Weighted clusters for the spin-1/2 Heisenberg model on a modulated hyperkagome lattice, J = (−1, 1, 0.5)

Spins 1/2 sit on an infinite hyperkagome lattice with a periodic pattern of couplings. Its 3D cell has six sites (A1 to A3, B1 to B3), and B1(0,0,1) is B1 shifted by (0,0,1) cells. Each cell's twelve bonds form three symmetry classes:
class 1, J₁ = −1: A1–A2, A1–A3, A2–A3 (making triangles)
class 2, J₂ = 1: A1–B1(0,0,1), A1–B3, A2–B1, A2–B2, A3–B2(0,−1,0), A3–B3(1,0,0) (making chains)
class 3, J₃ = 0.5: B1–B2, B1–B3(0,0,−1), B2–B3(1,1,0) (making chains)
H = Σ J Sᵢ·Sⱼ counts each bond once, with ħ = 1. Bound the ground-state energy per site, e.

Bounds are rounded outwards (lower ones down, upper ones up). Gaps and percentages come from the printed numbers.

Let c₁, c₂, c₃ be the means of ⟨S·S⟩ over each class. Then e = −0.5 c₁ + c₂ + 0.25 c₃. Adding angular momenta shows −c₁ ≥ −1/4 on a bond, 2c₂ ≥ −1 on a two-arm star (A1, B3, B1(0,0,1)) and 2c₂ + c₃ ≥ −3/4 on a triangle (A2, B1, B2). Multiplying by 0.5, 0.25 and 0.25 and summing gives e ≥ −0.5625.

Any state bounds e from above. These repeat a unit along the given cell vectors, perhaps with commuting or disjoint gates on top, so that interval arithmetic can evaluate them on the infinite lattice.
optimized unit | repeated by | e ≤
six unentangled spins | (1,0,0) (0,1,0) (0,0,1) | −0.3125 + 10⁻⁶
six spins with 12 commuting gates exp(−iθSᶻSᶻ), one a bond, in local axes | (1,0,0) (0,1,0) (0,0,1) | −0.4300
one 16-site and one 8-site cluster | (2,2,0) (1,0,1) (0,1,1) | −0.4319
one 12-site cluster joined by one 4-site gate | (1,1,0) (1,0,1) (0,1,1) | −0.4403

For Anderson's cluster bound, spread one cell's total couplings, −3 for c₁, 6 for c₂ and 1.5 for c₃, over the matching terms in a cluster, to make an operator W. Averaged over its symmetry copies, ⟨W⟩ = 6e in the ground state, so e ≥ λ/6 for its lowest eigenvalue λ. The weights can be tuned, and other terms added with weights that cancel over equivalent places, since neither changes that average. These are five of 46 clusters tried with tuned weights, each the best trade-off of bound and simplicity in its size range, except V, picked as a weaker contrast:
I, a class-1 bond with four of its five neighbours: A1, A2, B2, B3, B1, B1(0,0,1)
II, a class-2 bond with its five neighbours and one further site: A1, B1(0,0,1), B3, A3, A2, B2(0,0,1), A2(0,0,1), A3(−1,0,0)
III, A1 with its four neighbours and six further sites: A1, A2, A3, B3, B1(0,0,1), B2, B2(0,−1,0), B1, B3(1,0,0), B2(0,0,1), B2(−1,−1,0)
IV, A1 with its four neighbours and eight further sites: A1, A2, A3, B3, B1(0,0,1), B2, B2(0,−1,0), B1, B3(1,0,0), B2(0,0,1), B2(−1,−1,0), A2(0,0,1), A3(−1,0,0)
V, a class-1 bond with its five neighbours and six further sites: A1, A2, A3, B2, B3, B1, B1(0,0,1), B2(−1,−1,0), B3(1,1,0), A3(−1,0,0), A3(0,1,0), B2(0,0,1), B3(0,0,−1)

The table has certified lower bounds on e, with the number of free weights in brackets. The gap is from a row's best bound to the best trial state's energy, relative to that energy's magnitude, 0.4403.
cluster | sites | bonds by class | equal weights | tuned weights | added pair terms | added four-site terms | gap | seconds
I | 6 | 1+4+2 | −0.4994 | −0.4994 (1) | none free | none free | 13% | <0.1
II | 8 | 3+5+2 | −0.5488 | −0.4878 (7) | −0.4851 (14) | −0.4844 (68) | 10% | 0.3
III | 11 | 3+6+5 | −0.5546 | −0.4796 (5) | −0.4794 (13) | −0.4793 (139) | 8.9% | 18
IV | 13 | 3+10+5 | −0.4939 | −0.4744 (7) | −0.4728 (16) | not run | 7.4% | 2
V | 13 | 3+8+6 | −0.5647 | −0.4860 (6) | −0.4752 (13) | not run | 7.9% | 2
On IV, tuned weights close 36% of the gap from −0.4939 and added pair terms 3.0%.

Number the sites of IV from 1 to 13. Each row's terms share its weight evenly.
for | terms | equal weight | mean in a ground state of that W | tuned weight
c₁ | 1–2, 1–3 | −2 | 0.198 | −2.41
c₁ | 2–3 | −1 | 0.196 | −0.59
c₂ | 1–4, 1–5 | 1.2 | −0.398 | 2.61
c₂ | 2–6, 3–7 | 1.2 | −0.448 | 1.24
c₂ | 2–8, 3–9 | 1.2 | −0.448 | 1.24
c₂ | 4–13, 5–12 | 1.2 | −0.338 | 0.69
c₂ | 10–12, 11–13 | 1.2 | −0.619 | 0.22
c₃ | 4–5 | 0.3 | 0.180 | 0.65
c₃ | 4–11, 5–10 | 0.6 | 0.209 | −0.07
c₃ | 6–8, 7–9 | 0.6 | 0.250 | 0.92
Equal weights let c₂ be −0.619 on 10–12 but −0.338 on the equivalent 4–13. Tuning gives these two terms the weights 0.11 and 0.35, and both means become −0.433 in a mixture of the tuned W's lowest states. For total Sᶻ = 1/2, 3/2, 5/2, 7/2, 9/2, W's lowest levels are −2.8461, −2.8461, −2.6687, −2.3424, −1.5118, and no other sector goes below the least of them. With these rounded weights, interval Cholesky factorization proves W ≥ −2.8462, so e ≥ −0.4744.

That optimum still tells apart operators that the lattice makes equivalent. Added terms equalize the set below, the best of up to four tried, using one of the nine further free weights.
added terms | mean beforehand | weight
S·S on 1–10, 1–11 | −0.152 | 0.272
S·S on 4–12, 5–13 | −0.166 | −0.272
The ten earlier weights are now −2.315, −0.685, 2.428, 1.345, 1.346, 0.661, 0.22, 0.188, 0.323, 0.989. With this rounding, W ≥ −2.8440, so e ≥ −0.4740, a gain of 0.0004. The table's −0.4728 comes from a separate certificate, with all 16 free weights tuned to seven decimals.

The best lower bound is the table's entry for IV with added pair terms, whose certificate isn't printed. So −0.4728 ≤ e ≤ −0.4403, which is 0.1278 to 0.1603 below the unentangled state's −0.3125. Diagonalizing 18 sites with periods (1,1,−1) (1,0,1) (0,1,1) gives an uncertified −0.4689.
uncertified mean | optimum of cluster IV | best trial state | difference × coefficient in e
c₁ | 0.1808 | 0.1371 | 0.0219
c₂ | −0.4280 | −0.4198 | 0.0082
c₃ | 0.1828 | 0.1918 | 0.0023
The last column adds up to 0.0324, which differs from cluster IV's gap of 0.0325 owing to rounding.

Retuning cluster IV, without added terms, at other values of J₃ gives these bounds, beside its uncertified means:
J₃ | e ≥ | c₁ | c₂ | c₃
−0.1 | −0.5358 | 0.18 | −0.43 | 0.22
0.1 | −0.5146 | 0.18 | −0.43 | 0.21
0.3 | −0.4940 | 0.18 | −0.43 | 0.20
0.7 | −0.4564 | 0.18 | −0.43 | 0.17
0.9 | −0.4526 | 0.21 | −0.30 | −0.11
1.3 | −0.5048 | 0.24 | −0.12 | −0.41
Used as a trial state at another J₃, the original ground state has energy e + (0.5 c₃)(J₃ − 0.5), which can't be below that row's bound. Since e ≤ −0.4403, J₃ = 0.9 gives c₃ ≥ (−0.4526 + 0.4403)/0.2 ≥ −0.062.